Ising network of five spins with a uniform cavity mode

With Pauli matrices X, Y, Z, and no cut-off on the quanta, whose energy is the unit,
H = h + a†a + gV(a + a†), g = 0.4,
h = X₁ + X₂ + X₃ + X₄ + X₅ + 0.25(Z₁Z₂ + Z₁Z₄ + Z₂Z₃ + Z₂Z₅ + Z₃Z₄ + Z₃Z₅),
V = Z₁ + Z₂ + Z₃ + Z₄ + Z₅.
Enclose the lowest energy E.

Bounds are rounded outwards (lower ones down, upper ones up). Gaps come from the printed numbers.

h has the lowest level −5.0896. With |A|² = A†A, dropping |a + gV|² leaves h − 0.16V² ≥ −5.926, where
V² = 5 + 2(Z₁Z₂ + Z₁Z₃ + Z₁Z₄ + Z₁Z₅ + Z₂Z₃ + Z₂Z₄ + Z₂Z₅ + Z₃Z₄ + Z₃Z₅ + Z₄Z₅).
The bound ignores the commutators
C = [h, V] = −2i(Y₁ + Y₂ + Y₃ + Y₄ + Y₅),
D = [V, C] = −4(X₁ + X₂ + X₃ + X₄ + X₅),
C†C = 20 + 8(Y₁Y₂ + Y₁Y₃ + Y₁Y₄ + Y₁Y₅ + Y₂Y₃ + Y₂Y₄ + Y₂Y₅ + Y₃Y₄ + Y₃Y₅ + Y₄Y₅).

Eigenstates have ⟨[H, Va]⟩ = ⟨(C − V)a − gV²⟩ = 0. Adding cg times this and its adjoint turns the square into |a + g(1 − c)V − gcC|², and leaves h − g²[(1 + c²)V² − c(1 − c)D + c²C†C]. Its lowest level, a lower bound on E for any c, is at least −5.603 at c = 0.15, −5.558 at 0.2, −5.545 at 0.25, −5.565 at 0.3 and −5.712 at 0.4 (near the best of eleven values tried, 10 ms in all). For c = 0.25 the operator is
h − 0.17V² + 0.03D − 0.01C†C = −1.05 + 0.88(X₁ + X₂ + X₃ + X₄ + X₅) − 0.08(Y₁Y₂ + Y₁Y₃ + Y₁Y₄ + Y₁Y₅ + Y₂Y₃ + Y₂Y₄ + Y₂Y₅ + Y₃Y₄ + Y₃Y₅ + Y₄Y₅) − 0.09(Z₁Z₂ + Z₁Z₄ + Z₂Z₃ + Z₂Z₅ + Z₃Z₄ + Z₃Z₅) − 0.34(Z₁Z₃ + Z₁Z₅ + Z₂Z₄ + Z₄Z₅).

The adiabatic bound works with the coordinate q = (a + a†)/2 instead. The zero-point energy of an oscillator of frequency κ gives a†a ≥ (1 − κ²)q² − (1 − κ)/2, and what is left can be minimized at each q. The lowest level of h + 0.8qV is concave in q, so it lies above its chords, and its slope is at most 4 in size. At q = 0, ±0.4, …, ±2.4 it is at least −5.09, −5.242, −5.691, −6.409, −7.357, −8.482, −9.736. With κ = 0.3 the worst piece is −4.255 − 1.795q + 0.91q² − 0.35, at q ≈ 0.986, so E ≥ −5.491. A finer and wider grid gives −5.461 at κ = 0.3, and a coherent state at q = 0 gives E ≤ −5.089.

Ritz gives −5.263 with 1 quantum, −5.317 with 2, −5.3536 with 4 and −5.361326 with 8. From below, E ≥ x if every 32×32 pivot Fₙ = h + n − x − (n + 1)g²VFₙ₊₁⁻¹V is positive, where a completed square shows Fₙ ≥ n/2 for large n. With that and Ritz at 27 quanta, E is in [−5.3614258, −5.3614257] (80 ms). Relative to the shift from h's level (≈ 0.272) the gaps are 208% (square), 67% (commutator) and 37% (adiabatic).

uncertified means | h | V² | D | C†C
lowest level at c = 0 | −4.73 | 7.49 | 19.42 | 12.70
at c = 0.25 | −4.74 | 7.43 | 19.41 | 12.81
Ritz state, with ⟨a†a⟩ ≈ 0.32 | −4.66 | 6.18 | 18.71 | 23.71

As g varies, with the lower bounds on the left:
g | square | commutator (c) | adiabatic (κ) | E | coherent state
0.1 | −5.129 | −5.109 (0.2) | −5.107 (0.97) | [−5.101, −5.100] | −5.089
0.2 | −5.252 | −5.170 (0.2) | −5.165 (0.85) | [−5.136, −5.135] | −5.089
0.3 | −5.490 | −5.292 (0.2) | −5.262 (0.7) | [−5.207, −5.206] | −5.089
0.4 | −5.926 | −5.545 (0.25) | −5.461 (0.3) | [−5.362, −5.361] | −5.089
0.6 | −8.704 | −8.518 (0.1) | −8.831 (0.05) | [−8.368, −8.367] | −8.332
0.8 | −15.064 | −15.002 (0.05) | −15.432 (0) | [−14.940, −14.939] | −14.927